Ground-state phase diagram of the hard-core lattice gas on the square bilayer

The infinite square bilayer consists of the integer points (x, y, z) with z = 0 or 1, with metric R² = x² + y² + z². Each site has an occupation n = 0 or 1, and H = Σ V nᵢnⱼ − Σ μ nᵢ, counting each pair once, with couplings labelled by symmetry class. No two particles may form a pair of class 1, 1′, 2 or 2′.

class | R² | example | pairs per site
1 | 1 | (0,0,0) to (1,0,0), Δz = 0 | 2
1′ | 1 | (0,0,0) to (0,0,1), Δz = ±1 | 1/2
2 | 2 | (0,0,0) to (1,0,1), Δz = ±1 | 2
2′ | 2 | (0,0,0) to (1,1,0), Δz = 0 | 2
3 | 3 | (0,0,0) to (1,1,1) | 2
4 | 4 | (0,0,0) to (2,0,0) | 2
5 | 5 | (0,0,0) to (2,1,0), Δz = 0 | 4

Bound the ground-state energy per site, E₀, for all real V₃, V₄, V₅ and μ.

With spatial averages θ = ⟨n⟩ and P = ⟨nᵢnⱼ⟩, the energy per site is E = −μθ + 2V₃P₃ + 2V₄P₄ + 4V₅P₅. An inequality that holds in every state of a small cluster can be averaged over all the cluster's symmetry images. That makes it a linear constraint on these moments in any configuration, periodic or not. Below, a, b, c, … are the values on a cluster's sites, in order, and brackets give the classes of their pairs.

On the right triangle a (0,0,0), b (2,0,0), c (0,1,0) [ac excluded; ab in class 4; bc in 5], the integer N = a−b+c has ⟨N⟩ = θ and ⟨N²⟩ = 3θ − 2P₄ − 2P₅, so N(N−1) ≥ 0 gives L₁ = θ − P₄ − P₅ ≥ 0.
On the triangle a (0,0,0), b (2,0,0), c (1,1,1) [ac, bc in 3; ab in 4], (a+b−c)(a+b−c−1) ≥ 0 gives L₂ = θ − 2P₃ + P₄ ≥ 0.
On the tetrahedron a (−1,−1,0), b (1,0,0), c (0,1,0), d (0,0,1) [bc, bd, cd excluded; ad in 3; ab, ac in 5], N = b+c+d−a has ⟨N⟩ = 2θ and ⟨N²⟩ = 4θ − 2P₃ − 4P₅, so N(N−1) ≥ 0 gives L₃ = θ − P₃ − 2P₅ ≥ 0.
On the cube a (0,0,0), b (1,0,0), c (0,1,0), d (1,1,0), e (0,0,1), f (1,0,1), g (0,1,1), k (1,1,1) [ab, ac, ad, ae, af, ag, bc, bd, be, bf, bk, cd, ce, cg, ck, df, dg, dk, ef, eg, ek, fg, fk, gk excluded; ak, bg, cf, de in 3], N = a+b+c+d+e+f+g+k has ⟨N⟩ = 8θ and ⟨N²⟩ = 8θ + 8P₃, so (N−1)(N−2) ≥ 0 gives L₄ = 1 − 8θ + 4P₃ ≥ 0.
On a (0,−1,0), b (1,−1,0), c (−1,0,0), d (0,0,0), e (1,0,0), f (2,0,0), g (−1,1,0), k (0,1,0), l (1,1,0), m (2,1,0), o (0,2,0), p (1,2,0), add these lines, whose means follow the arrows:
  −(a + b + c + f + g + m + o + p) − 2(d + e + k + l) → −16θ
  ak + bl + ce + df + do + ep + gl + km → 8P₄
  af + ag + al + bc + bk + bm + cl + co + dm + dp + eg + eo + fk + fp + gp + mo → 16P₅
Over 79 allowed states the least sum is −2, so L₅ = 1 − 8θ + 4P₄ + 8P₅ ≥ 0.
On a (0,0,0), b (1,0,0), c (2,0,0), d (0,1,0), e (1,1,0), f (2,1,0), g (0,2,0), k (1,2,0), l (2,2,0), m (0,0,1), o (1,0,1), p (2,0,1), r (0,1,1), s (1,1,1), t (2,1,1), u (1,2,1), add:
  m + p − (d + e + f + o + r + s + t + u) → −6θ
  do + du + fo + fu + kr + kt − (em + ep) → 4P₃
  ac + df + gl + ou + rt − bk → 4P₄
  −(ak + bg + bl + ck + mt + mu + pr + pu) → −8P₅
  dt + fr − (gm + lp) → 0, in a further class 5′, with R² = 5
  gt + lr − (km + kp) → 0, in a further class 6, with R² = 6
Over 144 allowed states the least sum is −1, so L₆ = 1 − 6θ + 4P₃ + 4P₄ − 8P₅ ≥ 0.

These, with the obvious P₃ ≥ 0, P₄ ≥ 0 and P₅ ≥ 0, enclose a polytope with 9 vertices. As E is linear, its least value at a vertex bounds E₀ from below.

vertex | k with Lₖ = 0 | θ | P₃ | P₄ | P₅ | E
I | 1, 2, 3 | 0 | 0 | 0 | 0 | 0
II | 1, 2, 3, 4, 5 | 1/4 | 1/4 | 1/4 | 0 | (2V₃ + 2V₄ − μ)/4
III | 1, 4 | 1/8 | 0 | 1/8 | 0 | (2V₄ − μ)/8
IV | 1, 3, 4, 6 | 1/8 | 0 | 1/16 | 1/16 | (V₄ + 2V₅ − μ)/8
V | 3, 6 | 1/10 | 0 | 0 | 1/20 | (2V₅ − μ)/10
VI | 2, 3, 4, 5, 6 | 1/6 | 1/12 | 0 | 1/24 | (V₃ + V₅ − μ)/6
VII | 2, 5 | 1/8 | 1/16 | 0 | 0 | (V₃ − μ)/8
VIII | 4, 6 | 1/8 | 0 | 0 | 1/32 | (V₅ − μ)/8
IX | 4, 5 | 1/8 | 0 | 0 | 0 | −μ/8

Periodic structures realize these:
I: the empty lattice.
II: particles only at (0,0,0), (1,1,1), with periods (2,0,0), (0,2,0) (8-site cell).
III: particles only at (0,0,0), with periods (2,0,0), (0,2,0) (8-site cell).
IV: particles only at (0,0,0), with periods (2,0,0), (1,2,0) (8-site cell).
V: particles only at (0,0,1), with periods (2,−1,0), (1,2,0) (10-site cell).
VI: particles only where 2x − y + 3z ≡ 0 mod 6 (12-site cell).
VII: particles only at (0,0,0), (1,3,1), with periods (2,2,0), (2,−2,0) (16-site cell).
VIII: particles only where 2x − y + 4z ≡ 0 mod 8 (16-site cell).
IX: particles only at (0,0,0), (0,2,1), with periods (2,2,0), (2,−2,0) (16-site cell).

As all 9 are realized, the bound is always exact. A realized vertex is a ground state wherever no adjacent vertex (in brackets) is lower, for example:
VII: μ ≥ V₃ (I), 3V₃ + 4V₄ ≥ μ (II), V₃ + 4V₅ ≥ μ (VI), V₃ ≤ 0 (IX).
VIII: V₄ + V₅ ≥ 0 (IV), 3V₅ + μ ≥ 0 (V), 4V₃ + V₅ ≥ μ (VI), V₅ ≤ 0 (IX).
IX: μ ≥ 0 (I), 4V₃ + 4V₄ ≥ μ (II), V₄ ≥ 0 (III), 4V₃ + 4V₅ ≥ μ (VI), V₃ ≥ 0 (VII), V₅ ≥ 0 (VIII).

The last table starts from the box in which each moment has its own range, and admits the Lₖ by cluster size. It counts the region's vertices and those that a structure realizes. The searches whose results were kept took 0.2 s, with candidate clusters and inequalities already listed.

inequalities | vertices | realized | relative volume
none | 16 | 1 | 39600
up to 3 sites | 7 | 1 | 3300
up to 4 sites | 8 | 1 | 1860
up to 8 sites | 8 | 6 | 1.05
up to 12 sites | 8 | 7 | 1.01
up to 16 sites | 9 | 9 | 1.00